# Onsager's bound, improved by the squares of the random-phase approximation: two Si–H σ bonds of trisilane

Trisilane (H₈Si₃, SMILES [SiH3][SiH2][SiH3], with its heavy atoms numbered from the left). Bond lengths in Å: Si2–H7, Si2–H8 1.47. We keep 4 electrons in 4 localized RHF/6-31G orbitals, and freeze the other 46. Filled in the mean field: 1 = σ(Si2–H7), 2 = σ(Si2–H8). Empty: 3 = σ*(Si2–H7), 4 = σ*(Si2–H8). The exchange integrals (pq|pq) listed below are rounded up, to keep the repulsion positive.

H = Σ h_pq E_pq + ½ Σ (pq|rs) (E_pq E_rs − δ_qr E_ps), where E_pq = a†_p↑ a_q↑ + a†_p↓ a_q↓. It is defined by these rounded integrals, in units of 5 millihartree, with h_pq = h_qp and (pq|rs) = (qp|rs) = (rs|pq). Any others are zero.
h11 = −331, h22 = −331, h33 = −205, h44 = −205, h12 = −18, h13 = 2, h14 = −11, h23 = −11, h24 = 2, h34 = −8
(11|11) = 111, (11|22) = 56, (11|33) = 99, (11|44) = 60, (22|22) = 111, (22|33) = 60, (22|44) = 99, (33|33) = 97, (33|44) = 63, (44|44) = 97
(12|12) = 2, (13|13) = 26, (14|14) = 4, (23|23) = 4, (24|24) = 26, (34|34) = 4
(11|12) = 2, (11|13) = −18, (11|14) = 1, (11|23) = 6, (11|24) = 9, (11|34) = 4, (22|12) = 2, (22|13) = 9, (22|14) = 6, (22|23) = 1, (22|24) = −18, (22|34) = 4, (33|12) = 1, (33|13) = −16, (33|23) = 4, (33|24) = 9, (33|34) = 3, (44|12) = 1, (44|13) = 9, (44|14) = 4, (44|24) = −16, (44|34) = 3
(12|13) = 1, (12|14) = 2, (12|23) = 2, (12|24) = 1, (12|34) = 2, (13|14) = 1, (13|23) = −1, (13|24) = 2, (13|34) = −1, (14|23) = 2, (14|24) = −1, (14|34) = 3, (23|24) = 1, (23|34) = 3, (24|34) = −1

Proved bounds are rounded outwards, the gaps between them come from the printed numbers, and a number after “at most” is rounded up. Means, estimates and other approximate numbers below are rounded one at a time, so a list of them can miss its exact total in the last digit, and one that shows as zero may just be small. The bounds and gains that are used to compare choices come from unrounded coefficients, so a proof with rounded ones can differ from them. Choices that are combined are tuned again together, so their gains do not simply add.

The aim is to bound the lowest energy E of 4 electrons from below, by writing H as nonnegative operators plus a one-electron operator. Write E12 for E_pq with p = 1 and q = 2, n1 = E11, T12 = E12 + E21 and |A|² = A†A.

## The repulsion as a sum of squares

Measure the densities from their mean-field values: δn1 = n1 − 2, δn2 = n2 − 2, δn3 = n3 and δn4 = n4. Let X_pq be δn_p for p = q and T_pq for p < q, and W = ½ Σ (pq|rs) X_pq X_rs, summed over p ≤ q and r ≤ s. Then H − W = Σ h_pq E_pq + J − S. Here J is the mean field's Hartree potential less its Hartree energy, and S = ½ Σ (pr|rq) E_pq is the self-interaction:
J = −668 + 334 n1 + 334 n2 + 318 n3 + 318 n4 + 8 T12 − 18 T13 + 14 T14 + 14 T23 − 18 T24 + 16 T34
S = 71.5 n1 + 71.5 n2 + 65.5 n3 + 65.5 n4 + T12 − 14.5 T13 + 2.5 T14 + 2.5 T23 − 14.5 T24 + 4 T34

Completing the square in each X in turn (a Cholesky factorization) writes W as a sum of squares of Hermitian operators, whose weights are all positive: δn1 56, δn2 41, δn3 3.7, δn4 3.7, T12 0.88, T13 7.7, T14 0.79, T23 0.83, T24 4.0, T34 0.41. Dropping W, as Onsager did, leaves
H ≥ −668 − 68.5 n1 − 68.5 n2 + 47.5 n3 + 47.5 n4 − 11 T12 − 1.5 T13 + 0.5 T14 + 0.5 T23 − 1.5 T24 + 4 T34
A one-electron operator is least when the lowest eigenvectors of its matrix are filled with two electrons each. Its eigenvalues, rounded down, are −79.51, −57.54, 43.53 and 51.5, so E ≥ −668 − 2·79.51 − 2·57.54 = −942.1. Here and below, weights and slacks are shown rounded, but the weights' signs and the bounds on the eigenvalues were checked in exact arithmetic.

## A trial state

H is small enough to diagonalize numerically, so we use the ground state and its energy to choose a short trial state, allowing up to seven configurations and 26 determinants in all. For an upper bound, mix these configurations, where |↑↓20⟩ means a†_1↑ a†_2↓ a†_3↑ a†_3↓ acting on the vacuum, and so on:
φ1 = |2200⟩
φ2 = |2002⟩ + |0220⟩
φ3 = |↑↓↑↓⟩ − |↑↓↓↑⟩ − |↓↑↑↓⟩ + |↓↑↓↑⟩
φ4 = |↑↓20⟩ − |↓↑20⟩ + |↑↓02⟩ − |↓↑02⟩
φ5 = |2020⟩ + |0202⟩
The determinant |2200⟩ has the energy −2·331 − 2·331 + 111 + 111 + 4·56 − 2·2 = −882. By the Slater–Condon rules, the lower triangle of ⟨φi|H + 882|φj⟩ is
φ1: 0
φ2: 52, 500
φ3: −8, 8, 892
φ4: 4, −52, 16, 1028
φ5: 8, 12, 8, −52, 724
Take ψ = 100 φ1 − 10 φ2 + φ3 − φ4 − φ5. Then ⟨ψ|H + 882|ψ⟩ = −56468 and ⟨ψ|ψ⟩ = 10210, so E ≤ −882 − 56468/10210 ≤ −887.53.

## Where the slack is

Dropping W treats every X as if it could stay at zero. But in |2200⟩ a transition density T_ia, from an orbital i to an emptier orbital a, has ⟨T_ia²⟩ = n_i − n_a, so the loss should be near ½ Σ (n_i − n_a)(ia|ia) = 26 + 4 + 4 + 26 = 60. The bounds are in fact about 54.57 apart, of which ⟨W⟩ in ψ is 49.80, and 4.77 is the one-electron operator's mean in ψ above its minimum.

## Squares that nearly vanish on the ground state

The de-excitation E_ia gives zero on the mean-field state, so a square built around it wastes little. With a little T_ia added, w E_ia + c T_ia = (w + c) E_ia + c E_ai has the form of an annihilation operator of the random-phase approximation. For any C = Σ c_pq X_pq and w > 0,
|w E_ia + C|²/w = w E_ai E_ia + ½ (T_ia C + C T_ia) + C²/w + ½ [E_ai − E_ia, C].
The two middle terms come out of W. The commutator is a one-electron operator, by [E_pq, E_rs] = δ_qr E_ps − δ_ps E_rq. The first term has to be paid for by the gap between the two orbitals' levels, which are the coefficients of n_i and n_a in the bound on H above. The operator E_ai E_ia is at most 2, and vanishes if a is empty or i is full, so for any split w = u + v with u, v ≥ 0,
2u (2 − n_i) + 2v n_a − w E_ai E_ia ≥ 0.
Subtracting this from H raises level i by 2u and lowers level a by 2v. For an estimate take C = c T_ia alone. It uses up the term ½ K T_ia² of W, where K = (ia|ia), when c + c²/w = K/2, and its commutator c (n_a − n_i) then gains c for each electron that i has more than a. The levels meet when 2w + 2c reaches their gap Δ, which gives c = KΔ/(2K + 2Δ).

| excitation i → a | K | Δ | c | w | estimated gain |
| --- | --- | --- | --- | --- | --- |
| 1 → 3 | 26 | 116 | 10.6 | 47.4 | 21.2 |
| 1 → 4 | 4 | 116 | 1.93 | 56.1 | 3.9 |
| 2 → 3 | 4 | 116 | 1.93 | 56.1 | 3.9 |
| 2 → 4 | 26 | 116 | 10.6 | 47.4 | 21.2 |

Excitations that share an orbital have to share its distance from the Fermi level, so begin with the best set that share none, leaving out any that gains under a tenth as much as the largest. That is 1 → 3 and 2 → 4, for an estimated gain of 42.4. Once T_ia² is used up, W can stay positive only if its other terms with T_ia go too. So each further X_pq enters C with about (ia|pq)/(1 + 2c/w), less whatever any other squares already take of that coupling. Since all the levels have to fit around one Fermi level, we take w and its split into u and v from a numerical optimization of every coefficient, and then tune them to suit this rule for C.

For 1 → 3 take u = 20 and v = 20:
80 − 40 n1 + 40 n3 − 40 E31E13 ≥ 0
|40 E13 + C13|²/40 ≥ 0, with C13 = 10.31 T13 − 12 δn1 + 6.2 δn2 − 10.7 δn3 + 6.2 δn4 + 0.6 T12 + 0.7 T14 − 0.7 T23 + 0.68 T24 − 0.6 T34
½ [E31 − E13, C13] = −10.31 n1 + 10.31 n3 + 0.35 T12 − 0.65 T13 + 0.3 T14 + 0.3 T23 + 0.35 T34

For 2 → 4 take u = 17 and v = 20:
68 − 34 n2 + 40 n4 − 37 E42E24 ≥ 0
|37 E24 + C24|²/37 ≥ 0, with C24 = 10.17 T24 + 6.1 δn1 − 11.7 δn2 + 6 δn3 − 10.5 δn4 + 0.6 T12 + 0.63 T13 − 0.7 T14 + 0.7 T23 − 0.6 T34
½ [E42 − E24, C24] = −10.17 n2 + 10.17 n4 + 0.35 T12 + 0.3 T14 + 0.3 T23 − 0.6 T24 + 0.35 T34

Subtract all these nonnegative operators from H. An exact Cholesky factorization confirms that what remains of W is still a sum of squares. Its terms in the T_ia² are roughly
0.022 T13² + 2.0 T14² + 2.0 T23² + 0.023 T24²
Dropping it leaves
H ≥ −816 − 18.19 n1 − 24.33 n2 − 2.81 n3 − 2.67 n4 − 11.7 T12 − 0.85 T13 − 0.1 T14 − 0.1 T23 − 0.9 T24 + 3.3 T34
Its eigenvalues, rounded down, are −33.39, −9.35, −5.87 and 0.58, so E ≥ −816 − 2·33.39 − 2·9.35 = −901.48.

The lower bound is at most 13.95 below the upper bound. Evaluating each nonnegative part in ψ shows where that slack lies.

| part | slack |
| --- | --- |
| the bound on E31E13 | 0.85 |
| the square for 1 → 3 | 1.45 |
| the bound on E42E24 | 0.78 |
| the square for 2 → 4 | 1.67 |
| what remains of W | 8.11 |
| the one-electron part | 1.10 |
| rounding of the total and of the rows above | −0.01 |

## What to add next

- A square for another excitation takes its exchange integral out of W, but competes for the same gaps.
- The bound on E_ai E_ia is loose when both electrons have moved from i to a. Squares of pair operators can put that slack to use. A plain square leaves a loss of K − 2c = K²/(K + Δ), which is roughly twice the pair's true correlation energy, so they should win back about half of that.
- Any sum q of the δn is an integer, so q(q + 1) ≥ 0 and q(q − 1) ≥ 0. Subtracting a multiple of the first spends some of W to lower those orbitals' levels, and of the second to raise them, which can leave more room for u and v.
- A leftover term in T_ia lets the one-electron part mix i and a without paying any repulsion. Centring the squares on another density adds that density's potential, which can cancel the term.

With every coefficient optimized numerically, the inequalities used so far would give about −901.13. The table has a selection of candidates. The last column is how much each candidate would add to that, optimized in the same way (computed, not proved).

| candidate | evidence | gain |
| --- | --- | --- |
| a square for 1 → 4 | what remains of W's T14² term is 3.8 in ψ, and level 4 is now 15.5 above level 1 | 2.56 |
| a square for 2 → 3 | what remains of W's T23² term is 3.8 in ψ, and level 3 is now 21.5 above level 2 | 2.56 |
| pair squares for 1 → 3 | ½ K²/(K + Δ) ≈ 2.38 | 2.15 |
| pair squares for 2 → 4 | ½ K²/(K + Δ) ≈ 2.38 | 2.15 |
| a downward shift of levels 1 and 3 | now at −18.2 and −2.8 | 0.00 |
| an upward shift of levels 1 and 3 | now at −18.2 and −2.8 | 0.00 |
| new centres | T13 has the coefficient −0.9, and level 3 is now 15.4 above level 1 | 0.47 |

Go through the best candidates in order of gain, keeping each that still adds enough to those already kept, up to three now and two more in a second and last round. What counts as enough is set afresh in each round, from its best gain and the distance to the upper bound. Take a square for 1 → 4, a square for 2 → 3 and pair squares for 1 → 3, for a bound of about −894.07.

After that the others would add: pair squares for 2 → 4, 2.20; a downward shift of levels 1 and 3, 0.00; an upward shift of levels 1 and 3, 0.00; new centres, 0.27.

Take pair squares for 2 → 4 as well, for a bound of about −891.87.

## The improved proof

Start again from Onsager's form of H, with new weights and with operators D in place of the C. The weights are found as before, and the D follow the same rule as the C. With that rule and the rounding, the proof can fall short of the optimized bound.

With the pair operator P_p = a_p↓ a_p↑, the bound on E_ai E_ia still holds after subtracting 2u |P_i†|² + 2v |P_a|². Put in their place 2u |P_i† + t P_a†|² + 2v |P_a + t P_i|², which nearly vanish if −t is near the amplitude for moving the pair from i to a. Since 2 (P_a†P_i + P_i†P_a) = T_ia² − 2 E_ai E_ia + n_a − n_i, 2|P_i|² ≤ n_i and 2|P_a†|² ≤ 2 − n_a, that gives
2u (2 − n_i) + 2v n_a + ½ s (T_ia² + n_a − n_i) + u t² (2 − n_a) + v t² n_i − w E_ai E_ia ≥ 0,
where s = 2 (u + v) t and w = u + v + s. We round u t² and v t² up.

For 1 → 3 take u = 13, v = 16 and s = 9.4, so that t ≈ 0.16:
52.7 − 30.27 n1 + 36.35 n3 + 4.7 T13² − 38.4 E31E13 ≥ 0
|38.4 E13 + D13|²/38.4 ≥ 0, with D13 = 7 T13 − 13.3 δn1 + 6.9 δn2 − 11.9 δn3 + 6.9 δn4 + 0.7 T12 + 0.65 T14 − 0.65 T23 + 0.74 T24 − 0.7 T34
½ [E31 − E13, D13] = −7 n1 + 7 n3 + 0.325 T12 − 0.7 T13 + 0.35 T14 + 0.35 T23 + 0.325 T34

For 2 → 4 take u = 13, v = 16 and s = 9.4, so that t ≈ 0.16:
52.7 − 30.27 n2 + 36.35 n4 + 4.7 T24² − 38.4 E42E24 ≥ 0
|38.4 E24 + D24|²/38.4 ≥ 0, with D24 = 6.99 T24 + 6.9 δn1 − 13.3 δn2 + 6.9 δn3 − 11.9 δn4 + 0.7 T12 + 0.74 T13 − 0.65 T14 + 0.65 T23 − 0.7 T34
½ [E42 − E24, D24] = −6.99 n2 + 6.99 n4 + 0.325 T12 + 0.35 T14 + 0.35 T23 − 0.7 T24 + 0.325 T34

For 1 → 4 take u = 3.1 and v = 3.1:
12.4 − 6.2 n1 + 6.2 n4 − 6.2 E41E14 ≥ 0
|6.2 E14 + D14|²/6.2 ≥ 0, with D14 = 1.52 T14 + 0.6 δn1 + 3.5 δn2 + 0.1 δn3 + 2.2 δn4 + 1.2 T12 + 0.11 T13 + 0.68 T23 − 0.11 T24 + 1.8 T34
½ [E41 − E14, D14] = −1.52 n1 + 1.52 n4 + 0.055 T12 − 0.9 T13 − 0.8 T14 + 0.6 T24 + 0.055 T34

For 2 → 3 take u = 3.1 and v = 3.1:
12.4 − 6.2 n2 + 6.2 n3 − 6.2 E32E23 ≥ 0
|6.2 E23 + D23|²/6.2 ≥ 0, with D23 = 1.52 T23 + 3.5 δn1 + 0.6 δn2 + 2.2 δn3 + 0.1 δn4 + 1.2 T12 − 0.11 T13 + 0.68 T14 + 0.11 T24 + 1.8 T34
½ [E32 − E23, D23] = −1.52 n2 + 1.52 n3 + 0.055 T12 + 0.6 T13 − 0.8 T23 − 0.9 T24 + 0.055 T34

Subtract all these nonnegative operators from H. An exact Cholesky factorization confirms that what remains of W is still a sum of squares. Its terms in the T_ia² are roughly
0.0058 T13² + 0.011 T14² + 0.011 T23² + 0.019 T24²
Dropping it leaves
H ≥ −798.2 − 23.51 n1 − 23.52 n2 − 3.57 n3 − 3.56 n4 − 11.76 T12 − 0.5 T13 + 0.6 T14 + 0.6 T23 − 0.5 T24 + 3.24 T34
Its eigenvalues, rounded down, are −35.28, −11.99, −6.58 and −0.33, so E ≥ −798.2 − 2·35.28 − 2·11.99 = −892.74.

The lower bound is at most 5.21 below the upper bound. Evaluating each nonnegative part in ψ shows where that slack lies.

| part | slack |
| --- | --- |
| the bound on E31E13 | 0.32 |
| the square for 1 → 3 | 0.37 |
| the bound on E42E24 | 0.32 |
| the square for 2 → 4 | 0.37 |
| the bound on E41E14 | 0.25 |
| the square for 1 → 4 | 0.80 |
| the bound on E32E23 | 0.25 |
| the square for 2 → 3 | 0.80 |
| what remains of W | 0.53 |
| the one-electron part | 1.19 |
| rounding of the total and of the rows above | 0.01 |

## Result

So −892.74 ≤ E ≤ −887.53 is proved for this Hamiltonian. The window is 5.21 wide (about 26 millihartree), against the 5.53 by which the upper bound lies below the mean-field determinant. Diagonalizing in floating point gives E ≈ −887.64, which isn't part of the proof.

# The same method for two Si–H σ bonds of trisilane with its Si2–H7 and Si2–H8 bonds stretched to 2.10 Å

Trisilane (H₈Si₃, SMILES [SiH3][SiH2][SiH3], with its heavy atoms numbered from the left), with its Si2–H7 and Si2–H8 bonds stretched from 1.47 to 2.10 Å. We keep 4 electrons in 4 localized RHF/6-31G orbitals, and freeze the other 46. Filled in the mean field: 1 = σ(Si2–H7), 2 = σ(Si2–H8). Empty: 3 = σ*(Si2–H7), 4 = σ*(Si2–H8). The exchange integrals (pq|pq) listed below are rounded up, to keep the repulsion positive.

H = Σ h_pq E_pq + ½ Σ (pq|rs) (E_pq E_rs − δ_qr E_ps), where E_pq = a†_p↑ a_q↑ + a†_p↓ a_q↓. It is defined by these rounded integrals, in units of 5 millihartree, with h_pq = h_qp and (pq|rs) = (qp|rs) = (rs|pq). Any others are zero.
h11 = −258, h22 = −258, h33 = −202, h44 = −202, h12 = −9, h13 = −3, h14 = −6, h23 = −6, h24 = −3, h34 = −8
(11|11) = 88, (11|22) = 44, (11|33) = 83, (11|44) = 48, (22|22) = 88, (22|33) = 48, (22|44) = 83, (33|33) = 85, (33|44) = 54, (44|44) = 85
(12|12) = 2, (13|13) = 26, (14|14) = 3, (23|23) = 3, (24|24) = 26, (34|34) = 3
(11|12) = 1, (11|13) = −14, (11|14) = −1, (11|23) = 4, (11|24) = 9, (11|34) = 2, (22|12) = 1, (22|13) = 9, (22|14) = 4, (22|23) = −1, (22|24) = −14, (22|34) = 2, (33|12) = 1, (33|13) = −10, (33|14) = −1, (33|23) = 3, (33|24) = 11, (33|34) = 1, (44|12) = 1, (44|13) = 11, (44|14) = 3, (44|23) = −1, (44|24) = −10, (44|34) = 1
(12|13) = 2, (12|14) = 1, (12|23) = 1, (12|24) = 2, (12|34) = 1, (13|14) = 2, (13|23) = −1, (13|24) = 4, (13|34) = −1, (14|23) = 1, (14|24) = −1, (14|34) = 2, (23|24) = 2, (23|34) = 2, (24|34) = −1

The aim is to bound the lowest energy E of 4 electrons from below, by writing H as nonnegative operators plus a one-electron operator.

## The repulsion as a sum of squares

Measure the densities from their mean-field values: δn1 = n1 − 2, δn2 = n2 − 2, δn3 = n3 and δn4 = n4. Then H − W = Σ h_pq E_pq + J − S.
J = −528 + 264 n1 + 264 n2 + 262 n3 + 262 n4 + 4 T12 − 10 T13 + 6 T14 + 6 T23 − 10 T24 + 8 T34
S = 59.5 n1 + 59.5 n2 + 58.5 n3 + 58.5 n4 − 10.5 T13 + 1.5 T14 + 1.5 T23 − 10.5 T24 + 3 T34

Completing the square in each X in turn (a Cholesky factorization) writes W as a sum of squares of Hermitian operators, whose weights are all positive: δn1 44, δn2 33, δn3 3.0, δn4 2.3, T12 0.99, T13 7.3, T14 1.1, T23 0.95, T24 5.6, T34 0.41. Dropping W, as Onsager did, leaves
H ≥ −528 − 53.5 n1 − 53.5 n2 + 1.5 n3 + 1.5 n4 − 5 T12 − 2.5 T13 − 1.5 T14 − 1.5 T23 − 2.5 T24 − 3 T34
Its eigenvalues, rounded down, are −58.78, −48.52, −1.23 and 4.51, so E ≥ −528 − 2·58.78 − 2·48.52 = −742.6.

## A trial state

H is small enough to diagonalize numerically, so we use the ground state and its energy to choose a short trial state, allowing up to seven configurations and 26 determinants in all. For an upper bound, mix these configurations, where |02↑↓⟩ means a†_2↑ a†_2↓ a†_3↑ a†_4↓ acting on the vacuum, and so on:
φ1 = |2200⟩
φ2 = |2002⟩ + |0220⟩
φ3 = |0022⟩
φ4 = |20↑↓⟩ − |20↓↑⟩ + |02↑↓⟩ − |02↓↑⟩
φ5 = |↑↑↓↓⟩ + |↑↓↑↓⟩ − 2|↑↓↓↑⟩ − 2|↓↑↑↓⟩ + |↓↑↓↑⟩ + |↓↓↑↑⟩
φ6 = |↑↓20⟩ − |↓↑20⟩ + |↑↓02⟩ − |↓↑02⟩
φ7 = |2↑↓0⟩ − |2↓↑0⟩ + |↑20↓⟩ − |↓20↑⟩
The determinant |2200⟩ has the energy −2·258 − 2·258 + 88 + 88 + 4·44 − 2·2 = −684. By the Slater–Condon rules, the lower triangle of ⟨φi|H + 684|φj⟩ is
φ1: 0
φ2: 52, 246
φ3: 0, 52, 256
φ4: 8, −20, −8, 576
φ5: −24, −36, −24, −60, 1758
φ6: 4, −20, −4, −4, −60, 524
φ7: −4, −12, 0, 104, 36, 72, 296
Take ψ = 100 φ1 − 20 φ2 + 4 φ3 − 2 φ4 + φ5 − φ6 + φ7. Then ⟨ψ|H + 684|ψ⟩ = −119198 and ⟨ψ|ψ⟩ = 10852, so E ≤ −684 − 119198/10852 ≤ −694.98.

## Where the slack is

Dropping W treats every X as if it could stay at zero. But in |2200⟩ a transition density T_ia, from an orbital i to an emptier orbital a, has ⟨T_ia²⟩ = n_i − n_a, so the loss should be near ½ Σ (n_i − n_a)(ia|ia) = 26 + 3 + 3 + 26 = 58. The bounds are in fact about 47.62 apart, of which ⟨W⟩ in ψ is 38.48, and 9.14 is the one-electron operator's mean in ψ above its minimum.

## Squares that nearly vanish on the ground state

| excitation i → a | K | Δ | c | w | estimated gain |
| --- | --- | --- | --- | --- | --- |
| 1 → 3 | 26 | 55 | 8.83 | 18.7 | 17.7 |
| 1 → 4 | 3 | 55 | 1.4 | 26.1 | 2.8 |
| 2 → 3 | 3 | 55 | 1.4 | 26.1 | 2.8 |
| 2 → 4 | 26 | 55 | 8.83 | 18.7 | 17.7 |

Excitations that share an orbital have to share its distance from the Fermi level, so begin with the best set that share none, leaving out any that gains under a tenth as much as the largest. That is 1 → 3 and 2 → 4, for an estimated gain of 35.4. Once T_ia² is used up, W can stay positive only if its other terms with T_ia go too. So each further X_pq enters C with about (ia|pq)/(1 + 2c/w), less whatever any other squares already take of that coupling.

For 1 → 3 take u = 7.5 and v = 7.5:
30 − 15 n1 + 15 n3 − 15 E31E13 ≥ 0
|15 E13 + C13|²/15 ≥ 0, with C13 = 8.32 T13 − 6.9 δn1 + 4.7 δn2 − 5.1 δn3 + 5.5 δn4 + 0.9 T12 + T14 − 0.5 T23 + 0.95 T24 − 0.4 T34
½ [E31 − E13, C13] = −8.32 n1 + 8.32 n3 + 0.25 T12 − 0.9 T13 + 0.2 T14 + 0.45 T23 + 0.5 T34

For 2 → 4 take u = 7.5 and v = 7.5:
30 − 15 n2 + 15 n4 − 15 E42E24 ≥ 0
|15 E24 + C24|²/15 ≥ 0, with C24 = 8.31 T24 + 4.7 δn1 − 6.9 δn2 + 5.5 δn3 − 5.1 δn4 + 0.9 T12 + 0.95 T13 − 0.5 T14 + T23 − 0.4 T34
½ [E42 − E24, C24] = −8.31 n2 + 8.31 n4 + 0.25 T12 + 0.45 T14 + 0.2 T23 − 0.9 T24 + 0.5 T34

Subtract all these nonnegative operators from H. An exact Cholesky factorization confirms that what remains of W is still a sum of squares. Its terms in the T_ia² are roughly
0.0050 T13² + 1.4 T14² + 1.4 T23² + 0.026 T24²
Dropping it leaves
H ≥ −588 − 30.18 n1 − 30.19 n2 − 21.82 n3 − 21.81 n4 − 5.5 T12 − 1.6 T13 − 2.15 T14 − 2.15 T23 − 1.6 T24 − 4 T34
Its eigenvalues, rounded down, are −36.95, −24.73, −24.56 and −17.78, so E ≥ −588 − 2·36.95 − 2·24.73 = −711.36.

The lower bound is at most 16.38 below the upper bound.

| part | slack |
| --- | --- |
| the bound on E31E13 | 1.21 |
| the square for 1 → 3 | 1.82 |
| the bound on E42E24 | 1.21 |
| the square for 2 → 4 | 1.81 |
| what remains of W | 6.70 |
| the one-electron part | 3.63 |

## What to add next

With every coefficient optimized numerically, the inequalities used so far would give about −711.19. The table has a selection of candidates. The last column is how much each candidate would add to that, optimized in the same way (computed, not proved).

| candidate | evidence | gain |
| --- | --- | --- |
| a square for 1 → 4 | what remains of W's T14² term is 2.6 in ψ, and level 4 is now 8.4 above level 1 | 1.71 |
| a square for 2 → 3 | what remains of W's T23² term is 2.6 in ψ, and level 3 is now 8.4 above level 2 | 1.71 |
| pair squares for 1 → 3 | ½ K²/(K + Δ) ≈ 4.17 | 2.48 |
| pair squares for 2 → 4 | ½ K²/(K + Δ) ≈ 4.17 | 2.48 |
| a downward shift of levels 1 and 3 | now at −30.2 and −21.8 | 0.00 |
| an upward shift of levels 1 and 3 | now at −30.2 and −21.8 | 0.00 |
| new centres | T14 has the coefficient −2.2, and level 4 is now 8.4 above level 1 | 2.07 |

Take pair squares for 1 → 3, pair squares for 2 → 4 and new centres, for a bound of about −704.24.

After that the others would add: a square for 1 → 4, 1.36; a square for 2 → 3, 1.36; a downward shift of levels 1 and 3, 0.00; an upward shift of levels 1 and 3, 0.00.

Take a square for 1 → 4 and a square for 2 → 3 as well, for a bound of about −701.65.

## The improved proof

Start again from Onsager's form of H, with new weights and with operators D in place of the C.

For 1 → 3 take u = 5.9, v = 5.9 and s = 6.4, so that t ≈ 0.27:
24.48 − 14.56 n1 + 14.56 n3 + 3.2 T13² − 18.2 E31E13 ≥ 0
|18.2 E13 + D13|²/18.2 ≥ 0, with D13 = 7.01 T13 − 8.2 δn1 + 5.6 δn2 − 6.1 δn3 + 6.6 δn4 + T12 + 1.07 T14 − 0.6 T23 + 1.13 T24 − 0.6 T34
½ [E31 − E13, D13] = −7.01 n1 + 7.01 n3 + 0.3 T12 − 1.05 T13 + 0.3 T14 + 0.5 T23 + 0.535 T34

For 2 → 4 take u = 6.2, v = 5.9 and s = 6.5, so that t ≈ 0.27:
25.7 − 15.22 n2 + 14.6 n4 + 3.25 T24² − 18.6 E42E24 ≥ 0
|18.6 E24 + D24|²/18.6 ≥ 0, with D24 = 7.01 T24 + 5.6 δn1 − 8.3 δn2 + 6.6 δn3 − 6.1 δn4 + 1.1 T12 + 1.15 T13 − 0.6 T14 + 1.08 T23 − 0.6 T34
½ [E42 − E24, D24] = −7.01 n2 + 7.01 n4 + 0.3 T12 + 0.55 T14 + 0.3 T23 − 1.1 T24 + 0.54 T34

For 1 → 4 take u = 0.8 and v = 0.8:
3.2 − 1.6 n1 + 1.6 n4 − 1.6 E41E14 ≥ 0
|1.6 E14 + D14|²/1.6 ≥ 0, with D14 = 0.87 T14 − 0.1 δn1 + 1.3 δn2 − 0.1 δn3 + 0.9 δn4 + 0.4 T12 + 0.09 T13 + 0.27 T23 − 0.05 T24 + 0.8 T34
½ [E41 − E14, D14] = −0.87 n1 + 0.87 n4 + 0.025 T12 − 0.4 T13 − 0.5 T14 + 0.2 T24 + 0.045 T34

For 2 → 3 take u = 0.8 and v = 0.8:
3.2 − 1.6 n2 + 1.6 n3 − 1.6 E32E23 ≥ 0
|1.6 E23 + D23|²/1.6 ≥ 0, with D23 = 0.88 T23 + 1.3 δn1 − 0.1 δn2 + 0.9 δn3 − 0.1 δn4 + 0.4 T12 − 0.05 T13 + 0.27 T14 + 0.09 T24 + 0.8 T34
½ [E32 − E23, D23] = −0.88 n2 + 0.88 n3 + 0.025 T12 + 0.2 T13 − 0.5 T23 − 0.4 T24 + 0.045 T34

To recentre, replace each X by X − x in the D and in what remains of W, and each E_ia in its square by E_ia − x_ia/2. These squares stay nonnegative, and the commutators don't change. The x are tuned numerically along with the weights, and x_ia tends to have the opposite sign to the leftover coefficient of T_ia:
−0.14 for δn1, −0.14 for δn2, 0.14 for δn3, 0.14 for δn4, 0.26 for T12, 0.12 for T14, 0.12 for T23, 0.3 for T34
The old squares minus the new ones is linear in the X, and joins the one-electron part. It is Σ (pq|rs) x_pq (X_rs − ½ x_rs) + ½ Σ (w − 2s) x_ia (T_ia − ½ x_ia). That comes to
−4.93492 + 1.08 n1 + 1.08 n2 + 1.92 n3 + 1.92 n4 + 1.06 T12 + 1.18 T13 + 1.296 T14 + 1.296 T23 + 1.18 T24 + 1.36 T34

Subtract all these nonnegative operators from H. An exact Cholesky factorization confirms that what remains of W is still a sum of squares. Its terms in the T_ia² are roughly
0.012 T13² + 0.029 T14² + 0.0079 T23² + 0.021 T24²
Dropping it leaves
H ≥ −589.51492 − 28.38 n1 − 27.71 n2 − 20.63 n3 − 20.66 n4 − 4.59 T12 − 0.07 T13 − 0.554 T14 − 0.504 T23 − 0.02 T24 − 2.805 T34
Its eigenvalues, rounded down, are −32.69, −23.5, −23.41 and −17.8, so E ≥ −589.51492 − 2·32.69 − 2·23.5 = −701.89492.

The lower bound is at most 6.92 below the upper bound.

| part | slack |
| --- | --- |
| the bound on E31E13 | 0.18 |
| the square for 1 → 3 | 0.56 |
| the bound on E42E24 | 0.17 |
| the square for 2 → 4 | 0.53 |
| the bound on E41E14 | 0.25 |
| the square for 1 → 4 | 1.17 |
| the bound on E32E23 | 0.25 |
| the square for 2 → 3 | 1.20 |
| what remains of W | 1.38 |
| the one-electron part | 1.22 |
| rounding of the total and of the rows above | 0.01 |

## Result

So, rounding outwards, −701.90 ≤ E ≤ −694.98 is proved for this Hamiltonian. The window is 6.92 wide (about 35 millihartree), against the 10.98 by which the upper bound lies below the mean-field determinant. Diagonalizing in floating point gives E ≈ −695.13, which isn't part of the proof.